Delsarte–Yudin bounds for 42 quaternionic lines on ℍP² with the logarithmic repulsion −ln r

N = 42 lines in quaternionic 3-space act as classical particles. Unit vectors x and y have the distance r = √(1 − |⟨x,y⟩|²). The energy E sums −ln r over all 861 pairs, and E₀ is its minimum.

Bounds are rounded outwards (lower ones down, upper ones up). Gaps come from the printed bounds.

With t = |⟨x,y⟩|², a pair has f(t) = −½ ln(1 − t). The zonal polynomials of ℍP² are P₁ = (3t − 1)/2, P₂ = (28t² − 21t + 3)/10, P₃ = (30t³ − 36t² + 12t − 1)/5, P₄ = (99t⁴ − 165t³ + 90t² − 18t + 1)/7, … By the addition theorem, each structure factor S_k = 1 + (1/21) Σ_pairs P_k(t) is a sum of squares. For h = Σ c_k P_k,
E = 882 c₀ − 21 h(1) + Σ_pairs (f − h) + 21 Σ_(k≥1) c_k S_k,
so E₀ ≥ 882 c₀ − 21 h(1) if h ≤ f and c₁, c₂, … ≥ 0.

Where should h touch f? The uniform moments are ⟨t^j⟩ = 1/3, 1/7, 1/14, 5/126, … If S₁ to S_m vanished, a particle's 41 partners would have Σ t^j = 42⟨t^j⟩ − 1 = 13, 5, 2, 2/3, … up to j = m. Rule m, the Gauss or Radau quadrature for these sums, puts w partners at each root t of a polynomial. As f's derivatives are nonnegative, its Hermite interpolant there is an h ≤ f. Each has c_k ≥ 0, and proves E₀ ≥ 21 Σ w f. The last column is the rule's own 1 + Σ w P_(m+1)(t), which no real configuration can make negative. All entries are calculated from the unrounded t and w.
m | polynomial | t (w) | f(t) | lower bound | S_(m+1)
1 | 41t − 13 | 0.317 (41) | 0.1907 | 164.17 | −2.5
2 | t(13t − 5) | 0 (7.2), 5/13 (33.8) | 0, 0.2428 | 172.306 | −0.46
3 | 36t² − 17t + 1 | 0.069 (10.58), 0.403 (30.42) | 0.03568, 0.2582 | 172.899 | 2.0
At m = 4, the rule has a root outside (0, 1). Rule 3 has S₅ = 0.97, S₆ = 0.62, S₇ = 1.2, S₈ = 1.0, S₉ = 0.98, and nothing negative up to k = 16, so by duality those degrees add nothing.

For an explicit h of degree 3, round the nodes to 0.1, 0.1, 0.4, 0.4 (doubled where h is tangent). Calculated unrounded and shown to 6 decimals, f's divided differences are
order 0: 0.05268, 0.05268, 0.255413, 0.255413
order 1: 0.555556, 0.675775, 0.833333
order 2: 0.400732, 0.525194
order 3: 0.414873
h = 0.05268 + 0.555556(t − 0.1) + 0.400732(t − 0.1)² + 0.414873(t − 0.1)²(t − 0.4)
= −0.000527 + 0.512748t + 0.151809t² + 0.414873t³
= 0.221709 + 0.556027 P₁ + 0.23202 P₂ + 0.069145 P₃.
Here f − h = (t − 0.1)²(t − 0.4)² f⁽⁴⁾(ξ)/24 ≥ 0, h(1) = 1.078901 and E₀ ≥ 172.89.

The best of 1000 numerical descents has, numerically, 7 kinds of site, with t from 7×10⁻⁵ to 0.523. Its verified energy gives 172.899 ≤ E₀ ≤ 173.101. Random positions average 193.73, so the correlation energy (the amount that the upper bound saves) is 20.63. Relative to the correlation energy, the gap is 43% at degree 1, 3.9% at 2 and 0.98% at 3.

Of the remaining gap of 0.202, Σ (f − h) supplies 72.7% (all shares are uncertified, and from unrounded values). Here the trial's pairs are assigned to the relaxed optimum's nearest shell in t:
r | partners, relaxed | partners, trial | share of gap
0.772 | 30.4 | 32.57 | 59.9%
0.965 | 10.6 | 8.43 | 12.8%
The S_k supply 27.3%. Forbidding P_k at degree 3 adds the last column to the relative gap. A 0 means zero within the solvers' tolerance.
k | c_k | relaxed S_k | trial S_k | share of gap | loss
1 | 0.555 | 0 | 3.1×10⁻⁶ | under 0.1% | 615%
2 | 0.230 | 0 | 0.00057 | 1.4% | 42%
3 | 0.0661 | 0 | 0.038 | 25.9% | 2.9%

No slack term can exceed the gap, so a ground state has every r ≥ 0.35 (by interval bounds on the last f − h; the trial's least is 0.691) and S₁ ≤ 0.202/(21c₁) ≤ 0.018.